Blume–Capel model on the hcp lattice, with J₁, J₁′, J₂, J₃, J₄′ and D

The infinite hcp lattice consists of the integer points (x, y, z) with x − y ≡ 0 mod 3 for even z and x − y ≡ 1 mod 3 for odd z, with metric R² = x² + xy + y² + 2z². Each site has a spin S = 0 or ±1, and H = Σ J SᵢSⱼ + Σ D Sᵢ², counting each pair once, with couplings labelled by symmetry class.

class | R² | example | pairs per site
1 | 3 | (0,0,0) to (1,1,0), Δz = 0 | 3
1′ | 3 | (0,0,0) to (1,0,1), Δz = ±1 | 3
2 | 6 | (0,0,0) to (0,2,1) | 3
3 | 8 | (0,0,0) to (0,0,2) | 1
4′ | 9 | (0,0,0) to (3,0,0), Δz = 0 | 3

Bound the ground-state energy per site, E₀, for (J₁, J₁′, J₂, J₃, J₄′, D) = (10, 10, 2, −1, 1, 5), (6, −4, 1, 1, −3, 6) and (4, −4, −2, 1, 3, 1).

With spatial averages Q = ⟨S²⟩ and C = ⟨SᵢSⱼ⟩, the energy per site is E = 3J₁C₁ + 3J₁′C₁′ + 3J₂C₂ + J₃C₃ + 3J₄′C₄′ + DQ. An inequality that holds in every state of a small cluster can be averaged over all the cluster's symmetry images. That makes it a linear constraint on these moments in any configuration, periodic or not. Below, a, b, c, … are the values on a cluster's sites, in order, and brackets give the classes of their pairs. Each step adds a constraint that the last optimum violates, and minimizes E again. The steps were picked from a wider search, with the final certificate known.

For (10, 10, 2, −1, 1, 5), E = 5Q + 30C₁ + 30C₁′ + 6C₂ − C₃ + 3C₄′. Term by term, E ≥ −70 at the moments (Q, C₁, C₁′, C₂, C₃, C₄′) = (0, −1, −1, −1, 1, −1).
On the pair a (0,0,0), b (0,0,2) [in class 3], the integer N = a−b has ⟨N⟩ = 0 and ⟨N²⟩ = 2Q − 2C₃, so N(N−1) ≥ 0 gives L₁ = Q − C₃ ≥ 0. It was −1 at the last optimum; now linear programming gives E ≥ −69 at (0, −1, −1, −1, 0, −1).
On (0,0,0), (1,1,0) [in class 1], a² + b² + 2ab ≥ 0 in all 3² states, so L₂ = Q + C₁ ≥ 0. It was −1; now E ≥ −65 at (1, −1, −1, −1, 1, −1).
On the regular tetrahedron a (2,−1,0), b (0,0,0), c (1,1,0), d (1,0,1) [ab, ac, bc in class 1; ad, bd, cd in 1′], 2d² + ab + ac + 2ad + bc + 2bd + 2cd ≥ −1 in all 3⁴ states, so L₃ = 1 + 2Q + 3C₁ + 6C₁′ ≥ 0. It was −6; now E ≥ −35 at (1, −1, 0, −1, 1, −1).
On a (2,−1,0), b (0,0,0), c (3,0,0), d (1,1,0), e (1,0,1), add these lines, whose means follow the arrows:
  ab + ac + ad + bd + cd → 5C₁
  ae + be + de → 3C₁′
  ce → C₂
  bc → C₄′
Over 3⁵ states the least sum is −2, so L₄ = 2 + 5C₁ + 3C₁′ + C₂ + C₄′ ≥ 0. It was −5; now E ≥ −113/7 at (1, −1/7, −3/7, −1, 1, 1).
On a (0,0,0), b (1,1,0), c (−1,2,0), d (1,0,1), e (0,2,1), add:
  ab + ac + bc + de → 4C₁
  ad + bd + be + ce → 4C₁′
  ae + cd → 2C₂
Over 3⁵ states the least sum is −2, so L₅ = 1 + 2C₁ + 2C₁′ + C₂ ≥ 0. It was −8/7; now E ≥ −67/5 at (1, −3/5, −1/5, 3/5, 1, 1).
On (0,0,0), (3,0,0), (1,0,1) [ac in 1′; bc in 2; ab in 4′], −ab + ac − bc ≥ −1 in all 3³ states, so L₆ = 1 + C₁′ − C₂ − C₄′ ≥ 0. It was −4/5; now E ≥ −13 at (1, −1/3, −1/3, 1/3, 1, 1/3).
The certificate is E + 13 = L₁ + (13/6)L₃ + (7/2)L₄ + 3L₅ + (1/2)L₆ + (1/3)(1 − Q), in which no term is negative. From above, a search of periodic cells suggests S = −1 where y + 2z ≡ 0, 1 mod 4; otherwise S = +1 (8-site cell). Per cell SᵢSⱼ sums to −8 over 24, −8 over 24, 8 over 24, 8 over 8 and 8 over 24 pairs, which matches the optimum, so E₀ = −13.
Relative to the ordering energy (a uniformly random configuration’s energy minus this one’s), 10/3 + 13 = 49/3, the gap went 349%, 343%, 318%, 135%, 19%, 2.4%, 0, and dropping one constraint reopens it to 1.9% (L₁), 56% (L₃), 61% (L₄), 19% (L₅) or 2.4% (L₆). For general couplings the multipliers are −J₃ on L₁, (5J₁′ + 7J₄′ − 4J₁ − 2J₂)/6 on L₃, (2J₁ − J₁′ − 2J₂ + J₄′)/2 on L₄, 3J₂ − 3J₄′ on L₅, (2J₁ − J₁′ − 2J₂ − 5J₄′)/2 on L₆ and (5J₁′ + 7J₄′ − 4J₁ − 2J₂ − 3J₃ − 3D)/3 on (1 − Q). Varying J₄′ alone, the proof holds for 6/7 ≤ J₄′ ≤ 6/5. Above 6/5 the structure is beaten by S = −1 where 2x − 4y + 7z ≡ 0, 1, 3, 7, 8, 10, 13 mod 14; otherwise S = +1 (14-site cell), with moments (1, −1/7, −3/7, 1/7, 1, −1/7).

For (6, −4, 1, 1, −3, 6), E = 6Q + 18C₁ − 12C₁′ + 3C₂ + C₃ − 9C₄′. With L₁ to L₆, E ≥ −37 at (1, −1, 1, −1, −1, 1).
On (0,0,0), (1,1,0), (1,0,1) [ab in 1; ac, bc in 1′], (a+b−2c)(a+b−2c−1) ≥ 0 gives L₇ = 3Q + C₁ − 4C₁′ ≥ 0. It was −2; now E ≥ −349/13 at (1, −11/13, 7/13, −5/13, −1, 1).
On the sites of L₆, (2b+c−3a)(2b+c−3a−1) ≥ 0 gives L₈ = 7Q − 3C₁′ + 2C₂ − 6C₄′ ≥ 0. It was −18/13; now E ≥ −1303/49 at (1, −47/49, 25/49, 13/49, −1, 1).
On (0,0,0), (1,1,0), (−1,2,0) [all pairs in class 1], ab + ac + bc ≥ −1 in all 3³ states, so L₉ = 1 + 3C₁ ≥ 0. It was −92/49; now E ≥ −33/2 at (1, −1/3, 2/3, −1, −1, 1/2).
On the sites of L₆, −ab − ac + bc ≥ −1 in all 3³ states, so L₁₀ = 1 − C₁′ + C₂ − C₄′ ≥ 0. It was −7/6; now E ≥ −16 at (1, −1/3, 2/3, 2/3, −1, 1).
On the triangular bipyramid a (1,0,−1), b (2,−1,0), c (0,0,0), d (1,1,0), e (1,0,1), add:
  bc + bd + cd → 3C₁
  −(ab + ac + ad + be + ce + de) → −6C₁′
  ae → C₃
Over 3⁵ states the least sum is −2, so L₁₁ = 2 + 3C₁ − 6C₁′ + C₃ ≥ 0. It was −4; now E ≥ −473/41 at (37/41, −1/3, 13/41, 13/41, 37/41, 1).
On (0,0,0), (3,0,0) [in class 4′], (b−a)(b−a−1) ≥ 0 gives L₁₂ = Q − C₄′ ≥ 0. It was −4/41; now E ≥ −11 at (1, −1/3, 1/3, 1/3, 1, 1).
On the regular octahedron a (0,0,0), b (1,1,0), c (−1,2,0), d (1,0,1), e (−1,1,1), f (0,2,1) [ab, ac, bc, de, df, ef in 1; ad, ae, bd, bf, ce, cf in 1′; af, be, cd in 2], N = d+e+f−a−b−c has ⟨N⟩ = 0 and ⟨N²⟩ = 6Q + 12C₁ − 12C₁′ − 6C₂, so N(N−1) ≥ 0 gives L₁₃ = Q + 2C₁ − 2C₁′ − C₂ ≥ 0. It was −2/3; now E ≥ −31/3 at (19/27, −1/3, 1/9, −5/27, −1/3, 19/27).
The certificate is E + 31/3 = (13/3)L₉ + 4L₁₀ + L₁₁ + 5L₁₂ + L₁₃. Take S = −1 where x + z ≡ 0 mod 3; otherwise S = +1 (6-site cell). Per cell SᵢSⱼ sums to −6 over 18, 2 over 18, 2 over 18, −2 over 6 and 18 over 18 pairs, and the moments are (1, −1/3, 1/9, 1/9, −1/3, 1), so E₀ = −31/3.
Relative to the ordering energy, 4 + 31/3 = 43/3, the gap went 186%, 115%, 113%, 43%, 40%, 8.4%, 4.7%, 0, and dropping one constraint reopens it to 15% (L₉), 12% (L₁₀), 4.7% (L₁₁), 4.7% (L₁₂) or 4.7% (L₁₃). The simpler choice of S = −1 where x + y + z ≡ 0 mod 2; otherwise S = +1 (4-site cell) has moments (1, −1/3, 1/3, −1, 1, −1/3), so the certificate's nonzero terms are L₁₂ = 4/3 and L₁₃ = 2/3, and it lies 5·(4/3) + 2/3 = 22/3 above the lower bound.

For (4, −4, −2, 1, 3, 1), E = Q + 12C₁ − 12C₁′ − 6C₂ + C₃ + 9C₄′. With L₁ to L₁₃, E ≥ −15 at (1, −13/45, 1/45, 17/45, −1, −1).
On (0,0,0), (3,0,0), (0,3,0) [all pairs in class 4′], ab + ac + bc ≥ −1 in all 3³ states, so L₁₄ = 1 + 3C₄′ ≥ 0. It was −2; now E ≥ −9 at (1, −1/3, 0, 1/3, −1, −1/3).
On the sites of L₄, add:
  ab + ac + ad + bd + cd → 5C₁
  −(ae + be + de) → −3C₁′
  −ce → −C₂
  bc → C₄′
Over 3⁵ states the least sum is −2, so L₁₅ = 2 + 5C₁ − 3C₁′ − C₂ + C₄′ ≥ 0. It was −1/3, but (1, −1/3, −1/3, 1, −1, −1/3) still reaches −9.
On (0,0,0), (0,2,1), (0,0,2) [ab, bc in 2; ac in 3], (2b−a−c)(2b−a−c−1) ≥ 0 gives L₁₆ = 3Q − 4C₂ + C₃ ≥ 0. It was −2, but (1, −5/24, 1/24, 1/2, −1, −1/3) still reaches −9.
On a (1,0,−1), b (2,−1,0), c (0,0,0), d (3,0,0), e (1,1,0), f (−1,2,0), g (0,3,0), k (1,0,1), add:
  2(be + ce + de + ef) + bc + bd + cf − fg → 10C₁
  −2(ab + ac + ae + bk + ck + ek) → −12C₁′
  −2(ad + af + dk + fk) → −8C₂
  2ak → 2C₃
  3(bf + cd) + cg + dg → 8C₄′
  df − bg → 0, in a further class 6, with R² = 12
Over 3⁸ states the least sum is −8, so L₁₇ = 4 + 5C₁ − 6C₁′ − 4C₂ + C₃ + 4C₄′ ≥ 0. It was −13/8; now E ≥ −23/3 at (1, −1/9, 1/3, 1/9, 1/3, −1/3).
The certificate is E + 23/3 = (1/6)L₁₁ + 2L₁₃ + (5/3)L₁₄ + (2/3)L₁₅ + (5/6)L₁₇ + (1 − Q). Take S = −1 where x + y ≡ 0 mod 2; otherwise S = +1 (4-site cell). Per cell SᵢSⱼ sums to −4 over 12, −4 over 12, 12 over 12, 4 over 4 and −4 over 12 pairs, and the moments are (1, −1/3, −1/3, 1, 1, −1/3), so −23/3 ≤ E₀ ≤ −7. The gap, (1/6)·4 = 2/3, comes from L₁₁ = 4. The search did not close it.
Relative to the ordering energy, 2/3 + 7 = 23/3, the gap went 104%, 26%, 26%, 26%, 8.7%, and dropping one constraint widens it to 14% (L₁₁), 16% (L₁₃), 42% (L₁₄), 13% (L₁₅) or 26% (L₁₇). The simpler choice of S = 0 everywhere has moments (0, 0, 0, 0, 0, 0), so the certificate's nonzero terms are L₁₁ = 2, L₁₄ = 1, L₁₅ = 2, L₁₇ = 4 and 1 − Q = 1, and it lies (1/6)·2 + (5/3)·1 + (2/3)·2 + (5/6)·4 + 1 = 23/3 above the lower bound.

The searches whose results were kept took 0.5 s.